An organic radical with 18 nuclei, in a field

An electron spin 1/2 has H = 100 Sᶻ + Σ A S·I (model values, MHz) with 4 × ¹³C (I = 1/2, A = 40), 2 × ²H (I = 1, A = 15), 4 × ¹H (I = 1/2, A = 12), 3 × ¹H (I = 1/2, A = −2), 4 × ²H (I = 1, A = −8) and 1 × ¹H (I = 1/2, A = −50). Bound the lowest energy E at M = Sᶻ + Σ Iᶻ = −9/2, −1/2 and 7/2.

Bounds are rounded outwards (lower ones down, upper ones up), and the pieces' minima and the coefficients in Hψ/ψ are rounded down. Gains and percentages come from the printed bounds.

A star of bonds has no sign problem, so by Perron–Frobenius each group's total spin K is maximal in the lowest state, K = (2, 2, 2, 3/2, 4, 1/2). Give each a piece A S·K + βSᶻ − μm, with m = Sᶻ + Kᶻ. These sum to H − μM if Σβ = 100 + 5μ, and then E ≥ μM + the sum of their minima. Their lower Breit–Rabi levels are −A/4 − μm − ½√(A²(K+½)² + 2Aβm + β²), or AK/2 ± β/2 − μm in the stretched states m = ±(K+½). With μ = 0, β = (60, 22, 18, 0, 0, 0) gives E ≥ −82.112 − 30.584 − 24.634 − 1.500 − 16.000 − 12.500 = −167.33 at every M.

Barta's bound is E ≥ min Hψ/ψ for any ψ > 0, with the off-diagonal elements made negative. View a group as 2K qubits with n up, and take ψ = Π zⁿ. To the diagonal energy, flip-flops add −Σ|A|z(2K − n)/2 with the electron up, and −Σ|A|n/(2z) with it down.

M = −9/2. The basis state Sᶻ = −1/2, Kᶻ = (2, 2, −2, −3/2, −4, −1/2) gives E ≤ −(100 + 40×2 + 15×2 − 12×2 + 2×3/2 + 8×4 + 50×1/2)/2 = −123. With μ = −6 the minima are:
  A = 40, β = 35.6, at m = 3/2: −10 + 9 − ½√(100² + 4272 + 35.6²) ≥ −63.329
  A = 15, β = 43, at m = −1/2: −3.75 − 3 − ½√(37.5² − 645 + 43²) ≥ −32.296
  A = 12, β = 36, at m = −3/2: −3 − 9 − ½√(30² − 1296 + 36²) ≥ −27.000
  A = −2, β = −8.6, at m = −1: 0.5 − 6 − ½√(4² − 34.4 + 8.6²) ≥ −9.227
  A = −8, β = −25.2, at m = −9/2 (stretched): −16 + 12.6 − 27 ≥ −30.400
  A = −50, β = −10.8, at m = −1 (stretched): −12.5 + 5.4 − 6 ≥ −13.100
So E ≥ −63.329 − 32.296 − 27.000 − 9.227 − 30.400 − 13.100 + 27 = −148.352. With z = (1.4, 1.2, 0.76, 0.067, 0.22, 0.88), Hψ/ψ is at least:
  electron up, Σn = 7: −182.481 + 48n₁ + 16.5n₂ + 10.56n₃ − 0.933n₄ − 3.12n₅ − 3n₆, least at (0, 0, 0, 0, 7, 0): −204.321
  electron down, Σn = 8: −13 − 34.286n₁ − 13.75n₂ − 13.895n₃ − 13.926n₄ − 14.182n₅ − 3.41n₆, least at (4, 0, 0, 0, 4, 0): −206.872
So E ≥ −206.872 by Barta. Diagonalizing 1000 states certifies [−135.88, −135.87], with ⟨Kᶻ⟩ ≈ (1.58, 0.57, −0.40, −1.50, −3.90, −0.45).

M = −1/2. The basis state Sᶻ = −1/2, Kᶻ = (2, 2, 2, −3/2, −4, −1/2) gives E ≤ −(100 + 40×2 + 15×2 + 12×2 + 2×3/2 + 8×4 + 50×1/2)/2 = −147. With μ = −3 the minima are:
  A = 40, β = 66.1, at m = 3/2: −10 + 4.5 − ½√(100² + 7932 + 66.1²) ≥ −80.168
  A = 15, β = 24.8, at m = 3/2: −3.75 + 4.5 − ½√(37.5² + 1116 + 24.8²) ≥ −27.256
  A = 12, β = 21.7, at m = 3/2: −3 + 4.5 − ½√(30² + 781.2 + 21.7²) ≥ −21.696
  A = −2, β = −5.2, at m = −2 (stretched): −1.5 + 2.6 − 6 ≥ −4.900
  A = −8, β = −16.7, at m = −9/2 (stretched): −16 + 8.35 − 13.5 ≥ −21.150
  A = −50, β = −5.7, at m = 0: 12.5 − ½√(50² + 5.7²) ≥ −12.662
So E ≥ −80.168 − 27.256 − 21.696 − 4.900 − 21.150 − 12.662 + 1.5 = −166.332. With z = (1.4, 1.4, 1.4, 0.09, 0.77, 0.96), Hψ/ψ is at least:
  electron up, Σn = 11: −223.51 + 48n₁ + 18n₂ + 14.4n₃ − 0.91n₄ − 0.92n₅ − n₆, least at (0, 0, 0, 2, 8, 1): −233.69
  electron down, Σn = 12: −13 − 34.286n₁ − 12.858n₂ − 10.286n₃ − 10.112n₄ − 1.195n₅ − 1.042n₆, least at (4, 4, 4, 0, 0, 0): −242.72
So E ≥ −242.72 by Barta. Diagonalizing 1776 states certifies [−154.6933, −154.6932], with ⟨Kᶻ⟩ ≈ (1.95, 1.98, 1.99, −1.50, −3.97, −0.48).

M = 7/2. The basis state Sᶻ = −1/2, Kᶻ = (2, 2, 2, 3/2, −3, −1/2) gives E ≤ −(100 + 40×2 + 15×2 + 12×2 − 2×3/2 + 8×3 + 50×1/2)/2 = −140. With μ = 1 the minima are:
  A = 40, β = 51, at m = 3/2: −10 − 1.5 − ½√(100² + 6120 + 51²) ≥ −79.913
  A = 15, β = 19, at m = 3/2: −3.75 − 1.5 − ½√(37.5² + 855 + 19²) ≥ −30.854
  A = 12, β = 15, at m = 3/2: −3 − 1.5 − ½√(30² + 540 + 15²) ≥ −24.903
  A = −2, β = 7, at m = 1: 0.5 − 1 − ½√(4² − 28 + 7²) ≥ −3.542
  A = −8, β = 11, at m = −5/2: 2 + 2.5 − ½√(36² + 440 + 11²) ≥ −17.047
  A = −50, β = 2, at m = 0: 12.5 − ½√(50² + 2²) ≥ −12.520
So E ≥ −79.913 − 30.854 − 24.903 − 3.542 − 17.047 − 12.520 + 3.5 = −165.279. With z = (1.6, 1.7, 2.4, 21, 6.1, 1.2), Hψ/ψ is at least:
  electron up, Σn = 15: −511.8 + 52n₁ + 20.25n₂ + 20.4n₃ + 20n₄ + 20.4n₅ + 5n₆, least at (0, 4, 4, 3, 3, 1): −223
  electron down, Σn = 16: −13 − 32.5n₁ − 11.912n₂ − 8.5n₃ + 0.952n₄ + 3.344n₅ + 4.166n₆, least at (4, 4, 4, 3, 1, 0): −218.448
So E ≥ −223 by Barta. Diagonalizing 1271 states certifies [−148.888, −148.887], with ⟨Kᶻ⟩ ≈ (1.93, 1.97, 1.98, 1.49, −2.94, −0.47).

Each bound's distance from the upper end of E's enclosure, relative to that end's gain below the basis state. The last two bounds optimize a log ψ that is quadratic in the n's:
M | gain | pieces | Barta | quadratic, lower | quadratic, upper
−9/2 | 12.87 | 97.0% | 552% | −139.23 (26%) | −135.71 (1.2%)
−1/2 | 7.6932 | 151% | 1144% | −156.76 (27%) | −154.6869 (0.082%)
7/2 | 8.887 | 184% | 834% | −153.63 (53%) | −148.837 (0.56%)